One- and two-photon Jaynes–Cummings model with a Stark term and a Kerr term: fifth level of a sector

A doublet (σz = ±1, σ₊ = σ₋† = |↑⟩⟨↓|) couples to an untruncated oscillator a. In units of a's quantum,
H = a†a + 0.25σz + 0.1σz a†a + 0.02a†²a² + 0.3(a²σ₊ + a†²σ₋) + 1.5(aσ₊ + a†σ₋).
Enclose the fifth-lowest eigenvalue E among the states that H connects to |1,↓⟩ (one quantum).

Bounds are rounded outwards (lower ones down, upper ones up). Gaps come from the printed numbers.

a²σ₊ annihilates |1,↓⟩, and aσ₊ and a†²σ₋ alternately generate |1,↓⟩, |0,↑⟩, |2,↓⟩, |1,↑⟩, |3,↓⟩, …. In this chain d(n) = ⟨n|H|n⟩ and β(n) = ⟨n−1|H|n⟩², counting sites from 0.
|j+1,↓⟩: d(2j) = (j+1) − 0.25 − 0.1(j+1) + 0.02j(j+1) = 0.02j² + 0.92j + 0.65, β(2j) = 0.09j(j+1).
|j,↑⟩: d(2j+1) = j + 0.25 + 0.1j + 0.02j(j−1) = 0.02j² + 1.08j + 0.25, β(2j+1) = 2.25(j+1).
Thus d = 0.65, 0.25, 1.59, 1.35, 2.57, 2.49, 3.59, 3.67, … and β = 0, 2.25, 0.18, 4.5, 0.54, 6.75, 1.08, 9, ….

For any weight q > 0, a link can lower the energy by at most qψ(n)² + (β/q)ψ(n−1)², by a completed square. So H ≥ diag R, with R(n) = d(n) − q(n) − β(n+1)/q(n+1) and q(0) = 0. For the tail, q(2j) = 0.4(j+1) and q(2j+1) = 0.625(j+1) give, for n ≥ 1,
R(2j) = 0.02j² + 0.92j + 0.65 − 0.4(j+1) − 3.6 = 0.02j² + 0.52j − 3.35,
R(2j+1) = 0.02j² + 1.08j + 0.25 − 0.625(j+1) − 0.225(j+1) = 0.02j² + 0.23j − 0.6.
Beyond site 18, R(n) ≥ R(19) = 3.09 ≥ x = 1.042, so there the pivots of H − x, eliminated inwards by p(n) = d(n) − x − β(n+1)/p(n+1), are at least q(n). From q(19) = 6.25, rounding down:
p(18): 9.508 − 22.5/6.25 → 5.908
p(17): 9.128 − 8.1/5.908 → 7.756
p(16): 8.248 − 20.25/7.756 → 5.637
p(15): 7.748 − 6.48/5.637 → 6.598
p(14): 7.028 − 18/6.598 → 4.299
p(13): 6.408 − 5.04/4.299 → 5.235
p(12): 5.848 − 15.75/5.235 → 2.839
p(11): 5.108 − 3.78/2.839 → 3.776
p(10): 4.708 − 13.5/3.776 → 1.132
p(9): 3.848 − 2.7/1.132 → 1.462
p(8): 3.608 − 11.25/1.462 → −4.087
p(7): 2.628 + 1.8/4.087 → 3.068
p(6): 2.548 − 9/3.068 → −0.386
p(5): 1.448 + 1.08/0.386 → 4.245
p(4): 1.528 − 6.75/4.245 → −0.063
p(3): 0.308 + 0.54/0.063 → 8.879
p(2): 0.548 − 4.5/8.879 → 0.041
p(1): −0.792 − 0.18/0.041 → −5.183
p(0): −0.392 + 2.25/5.183 → 0.042
With four negative pivots, Sylvester's law of inertia allows at most four levels below x, so E ≥ 1.042.

Cutting the chain after site 18 can only raise each level (Ritz). At x = 1.044, rounding up:
p(18): 9.506 → 9.506
p(17): 9.126 − 8.1/9.506 → 8.274
p(16): 8.246 − 20.25/8.274 → 5.799
p(15): 7.746 − 6.48/5.799 → 6.629
p(14): 7.026 − 18/6.629 → 4.311
p(13): 6.406 − 5.04/4.311 → 5.237
p(12): 5.846 − 15.75/5.237 → 2.839
p(11): 5.106 − 3.78/2.839 → 3.775
p(10): 4.706 − 13.5/3.775 → 1.13
p(9): 3.846 − 2.7/1.13 → 1.457
p(8): 3.606 − 11.25/1.457 → −4.115
p(7): 2.626 + 1.8/4.115 → 3.064
p(6): 2.546 − 9/3.064 → −0.391
p(5): 1.446 + 1.08/0.391 → 4.209
p(4): 1.526 − 6.75/4.209 → −0.077
p(3): 0.306 + 0.54/0.077 → 7.319
p(2): 0.546 − 4.5/7.319 → −0.068
p(1): −0.794 + 0.18/0.068 → 1.854
p(0): −0.394 − 2.25/1.854 → −1.607
Five are negative, so E < 1.044.

Likewise, with more digits and enough sites to converge, for levels 1 to 6:
level | uncoupled | lower | upper
1 | 0.25 | −1.1990 | −1.1989
2 | 0.65 | −0.8167 | −0.8166
3 | 1.35 | −0.2980 | −0.2979
4 | 1.59 | 0.3302 | 0.3303
5 | 2.49 | 1.0427 | 1.0428
6 | 2.57 | 1.8247 | 1.8248
Levels 1 and 2 stay at least 0.382 apart.

Levels 4 to 6 have the mean spacing D ≈ 0.747. Each row is a separate certificate, whose pivots keep more digits than the worked ones.
last site kept | lower (pivots) | upper (chain cut there) | gap/D | time
4 | −1.61 (tail) | 3.84 | 7.3 | 4 ms
7 | −0.95 (tail) | 1.96 | 3.9 | 4 ms
10 | 0.49 (tail) | 1.52 | 1.4 | 4 ms
14 | 1.027 | 1.061 | 0.046 | 5 ms
18 | 1.04263 | 1.04281 | 2.4e-4 | 4 ms
23 | 1.042715429 | 1.042715453 | 3.2e-8 | 5 ms
(tail): set by the least R further out.

The uncertified eigenvector's largest weights are 18% on |6,↓⟩, 17% on |5,↑⟩ and 16% on |4,↓⟩, with ⟨a†a⟩ ≈ 4.68 and ⟨σz⟩ ≈ −0.034.